A spin glass with unequal bonds on the Cairo pentagonal lattice, repeating every 24 sites

The infinite Cairo pentagonal lattice has sites (0,0), (4,4) of type A and (1,−3), (−3,−1), (3,1), (−1,3) of type B, repeated with periods (8,0) and (0,8), with metric R² = x² + y². Spins σ = ±1 have H = −Σ J σσ′, with bonds on the pairs at R² = 8 and those at 10. The couplings have periods (16,0) and (0,16). A cell's sites are a (1,−3), b (9,−3), c (−3,−1), d (5,−1), e (0,0), f (8,0), g (3,1), h (11,1), i (−1,3), j (7,3), k (4,4), l (12,4), m (1,5), n (9,5), o (−3,7), p (5,7), q (0,8), r (8,8), s (3,9), t (11,9), u (−1,11), v (7,11), w (4,12), x (12,12). Two letters name a bond, which may cross into the next cell. Unless listed, J = 1.

Sample 1: J = −1 on jn, ot; J = −2 on pr; J = 2 on au, bf, fj, hl, qu, sw; J = −3 on kp; J = 3 on aw, ce, fh, jk, lo, nr, oq, ps, tx, vw.
Sample 2: J = −1 on bv, dw, gk, jn, nr, sw; J = −2 on ce; J = 2 on fj, hl, mq, oq, ot; J = 3 on au, bf, cx, ei, qs, vw.
Sample 3: J = −1 on hl, oq, vw; J = −2 on rt; J = 2 on au, bv, eg, fj, jk, nr, sw, ux; J = −3 on kp, ln; J = 3 on ae, bf, im, ot, rv.
Sample 4: J = −1 on au, dg, fh, hl, nr, oq, qs, vw; J = −2 on aw, jn; J = 2 on cx, eg, jk, qu, sw; J = −3 on df, im; J = 3 on km, ot, pr, rv.

Bound each sample's ground-state energy per cell, E₀, over all configurations of the infinite lattice.

Per cell, E = −S + 2W, where S is the sum of the strengths |J|, and W is that sum over the broken (positive) terms. A loop with a negative product of J is frustrated: it must break a bond. If such loops are weighted so that those through each term add to at most its strength, their total weight is at most W. Those tried here repeat no letter, and loops must close in the infinite lattice.

Sample 1 has S = 69. Its shortest candidates have 5 terms (fhlnj, jkprn, kmqsp, lnrto, oquxt, prvws), and the best weights give W ≥ 4. Breaking jn, km, ot, rv in every cell would pay for these, but gives bvwsprtx no break. Allowing up to 8 terms (22 candidates) gives 5.
The certificate puts weight 1 on fhlnj, kmqsp, oquxt, prvws, bvwsprtx. So E₀ ≥ −69 + 2·5 = −59.
Setting σ = +1 only on p breaks jn, ot, ps, so W = 5 and E₀ = −59. The shortest loops proved 80% of W.

Sample 2 has S = 58. Its shortest candidates have 5 terms (aecxu, aegdw, auqsw, bvrtx, ceilh, dfjkg, egkmi, fhlnj, lnrto, prvws), and the best weights give W ≥ 6.
The certificate puts weight 1 on auqsw, aecxu, bvrtx, ceilh, egkmi, fhlnj. So E₀ ≥ −58 + 2·6 = −46.
Setting σ = −1 only on n, v, w breaks aw, ce, gk, ln, rv, so W = 6 and E₀ = −46. A ground state can break terms with spare strength only at zero density, and here these are au, bf, cx, df, dg, dw, ei, fj, jk, kp, lo, mq, nr, oq, ot, pr, ps, qs, vw.

Sample 3 has S = 63. Its shortest candidates have 5 terms (bfdwv, bvrtx, ceilh, iloqm, jkprn, kmqsp, oquxt, prvws), and the best weights give W ≥ 5.
The certificate puts weight 1 on bfdwv, ceilh, jkprn, kmqsp, oquxt. So E₀ ≥ −63 + 2·5 = −53.
Setting σ = +1 only on l, o, p, t breaks il, pr, ps, tx, vw, so W = 5 and E₀ = −53. Strength is spare on ae, au, aw, bf, bv, bx, cx, dg, eg, fh, fj, gk, im, jk, kp, ln, lo, nr, ot, rt, rv, sw, ux.

Sample 4 has S = 59. Its shortest candidates have 5 terms (aecxu, auqsw, bfhcx, ceilh, egkmi, fhlnj, kmqsp, lnrto, oquxt, prvws), and the best weights give W ≥ 6.
The certificate puts weight 1 on auqsw, bfhcx, egkmi, lnrto, oquxt, prvws. So E₀ ≥ −59 + 2·6 = −47.
Setting σ = +1 only on d, i, l, n, s, w breaks au, ei, fh, lo, oq, ps, so W = 6 and E₀ = −47. Strength is spare on ae, aw, bv, ce, cx, df, dg, dw, eg, fj, hl, il, im, jk, jn, km, kp, mq, ot, pr, rv.

All this took 2 s.